Critical couplings of the finite-range well (1 − r²)/r^(3/2), from Birman–Schwinger traces

In the continuum in three dimensions, H = −∇² − g v(r) (ħ = 1, mass ½), with v(r) = (1 − r²)/r^(3/2) for r < 1 and v = 0 beyond. Bound states with ℓ = 0 appear at couplings g₁ < g₂ < …. Bound the first two from the sums Tₙ = Σⱼ gⱼ⁻ⁿ, then repeat for ℓ = 1 and for ℓ = 2.

Bounds are rounded outwards (lower ones down, upper ones up). Percentages come from the printed numbers.

At zero energy the radial function is f, with f″ + 2f′/r = −g v f and f(0) = 1. It joins 1/r at r = 1 when the Jost function D(g) = f(1) + f′(1) vanishes. In f = Σ(−g)ⁿfₙ, with f₀ = 1, the step from v fₙ to fₙ₊₁ turns r^p into r^(p+2)/((p + 2)(p + 3)). With D = Σ(−g)ⁿdₙ, so that dₙ₊₁ = ∫₀¹ r v fₙ dr:

v f₀ = 1/r^(3/2) − √r
f₁ = 4√r/3 − 4r^(5/2)/35
d₁ = 2 − 2/5 = 8/5 = 1.6
v f₁ = 4/(3r) − 152r/105 + 4r³/35
f₂ = 2r/3 − 38r³/315 + 2r⁵/525
d₂ = 4/3 − 152/315 + 4/175 = 1376/1575 ≈ 0.8736508
v f₂ = 2/(3√r) − 248r^(3/2)/315 + 28r^(7/2)/225 − 2r^(11/2)/525
f₃ = 8r^(3/2)/45 − 992r^(7/2)/19845 + 112r^(11/2)/32175 − 8r^(15/2)/133875
d₃ = 4/9 − 496/2205 + 56/2475 − 4/7875 = 146512/606375 ≈ 0.2416195
d₄ ≈ 0.04042237, d₅ ≈ 0.004533795, d₆ ≈ 0.0003647169

Decimals are shown rounded, and later steps use unrounded values. D is the determinant Π(1 − g/gⱼ) of a positive kernel, so T₁ = d₁, T₂ = d₁T₁ − 2d₂, and so on by Newton's identities:

T₂ = 64/25 − 2752/1575 = 256/315 ≈ 0.8126984
T₃ = 2048/1575 − 11008/7875 + 146512/202125 = 5072/8085 ≈ 0.6273346
T₄ ≈ 1.0037353 − 0.7100146 + 0.3865911 − 0.1616895 ≈ 0.5186223
T₅ ≈ 0.4360813, T₆ ≈ 0.3684261

Positivity means Tₙ^(−1/n) < g₁ < Tₙ₋₁/Tₙ. By Bonferroni's inequalities, the first zero of D cut off at order n is a lower bound for odd n and an upper one for even n. A validated node count gives 1.181242 < g₁ < 1.181243, and brackets give each printed bound's relative error, from the middle of that interval.

n | Tₙ^(−1/n) | Tₙ₋₁/Tₙ | zero at order n
1 | 0.62 (48%) | none | 0.62 (48%)
2 | 1.109 (6.1%) | 1.97 (67%) | none
3 | 1.168 (1.1%) | 1.30 (10%) | 1.05 (11%)
4 | 1.1783 (0.25%) | 1.210 (2.4%) | 1.217 (3.0%)
5 | 1.18055 (0.059%) | 1.1893 (0.68%) | 1.1784 (0.24%)
6 | 1.18106 (0.015%) | 1.1837 (0.21%) | 1.18146 (0.018%)

Four traces also define a 2×2 Ritz problem, (T₁ − gT₂)(T₃ − gT₄) = (T₂ − gT₃)², or g² − 11.45385g + 12.28774 = 0. Its roots G₁ ≈ 1.198136 and G₂ ≈ 10.256 give g₁ ≤ 1.199, 1.6 times closer than T₃/T₄, and g₂ ≤ 10.26. Taking G₂⁻⁴ ≈ 0.0000904 out of T₄ raises that trace's bound from 1.178384 to g₁ ≥ 1.178436, which removes 1.8% of its error. Taking G₁⁻² ≈ 0.69661 out of T₂ gives g₂ ≥ 2.93, which is 23% below the node count's g₂ ≈ 3.8192.

For ℓ = 1, the divisor is (p + 2)(p + 5) and D = f(1) + f′(1)/3:
v f₀ = 1/r^(3/2) − √r
f₁ = 4√r/7 − 4r^(5/2)/55
d₁ = 2/3 − 2/15 = 8/15 ≈ 0.5333333
v f₁ = 4/(7r) − 248r/385 + 4r³/55
f₂ = r/7 − 124r³/3465 + r⁵/550
d₂ = 4/21 − 248/3465 + 4/825 = 2144/17325 ≈ 0.1237518
v f₂ = 1/(7√r) − 619r^(3/2)/3465 + 1303r^(7/2)/34650 − r^(11/2)/550
f₃ = 4r^(3/2)/189 − 2476r^(7/2)/315315 + 2606r^(11/2)/3239775 − 2r^(15/2)/86625
d₃ = 2/63 − 1238/72765 + 1303/571725 − 1/12375 = 338788/20010375 ≈ 0.01693062
d₄ ≈ 0.001556524
T₂ = 64/225 − 4288/17325 = 128/3465 ≈ 0.03694084
T₃ = 1024/51975 − 17152/259875 + 338788/6670125 = 3596/800415 ≈ 0.004492669
T₄ ≈ 0.0023960904 − 0.0045714952 + 0.0090296625 − 0.0062260956 ≈ 0.0006281621
Then g² − 55.96510g + 341.4594 = 0, so 6.31 ≤ g₁ ≤ 6.97 and, from T₃, 8.6 ≤ g₂ ≤ 49.0.

For ℓ = 2, the divisor is (p + 2)(p + 7) and D = f(1) + f′(1)/5:
v f₀ = 1/r^(3/2) − √r
f₁ = 4√r/11 − 4r^(5/2)/75
d₁ = 2/5 − 2/25 = 8/25 = 0.32
v f₁ = 4/(11r) − 344r/825 + 4r³/75
f₂ = 2r/33 − 43r³/2475 + 2r⁵/1875
d₂ = 4/55 − 344/12375 + 4/1875 = 2912/61875 ≈ 0.04706263
v f₂ = 2/(33√r) − 193r^(3/2)/2475 + 1141r^(7/2)/61875 − 2r^(11/2)/1875
f₃ = 8r^(3/2)/1287 − 772r^(7/2)/294525 + 652r^(11/2)/2041875 − 8r^(15/2)/703125
d₃ = 4/495 − 386/86625 + 2282/3403125 − 4/140625 = 508232/119109375 ≈ 0.004266935
d₄ ≈ 0.0002697182
T₂ = 64/625 − 5824/61875 = 512/61875 ≈ 0.008274747
T₃ = 4096/1546875 − 23296/1546875 + 508232/39703125 = 5144/13234375 ≈ 0.0003886848
T₄ ≈ 0.00012437913 − 0.00038943135 + 0.00136541930 − 0.00107887285 ≈ 0.00002149423
Then g² − 136.7218g + 2087.395 = 0, so 14.68 ≤ g₁ ≤ 17.6 and, from T₄, 17.4 ≤ g₂ ≤ 119.3.

In these two cases node counts give g₁ ≈ 6.4690 and 15.488, and g₂ ≈ 12.078 and 24.081, so g₂/g₁ goes from 3.23 to 1.87 and 1.55. Bargmann's 1/T₁ now falls short of g₁ by 71% and 80%, and T₂^(−1/2) by 20% and 29%. Since 10.26 < 14.68, the second ℓ = 0 level binds before the first ℓ = 2 level.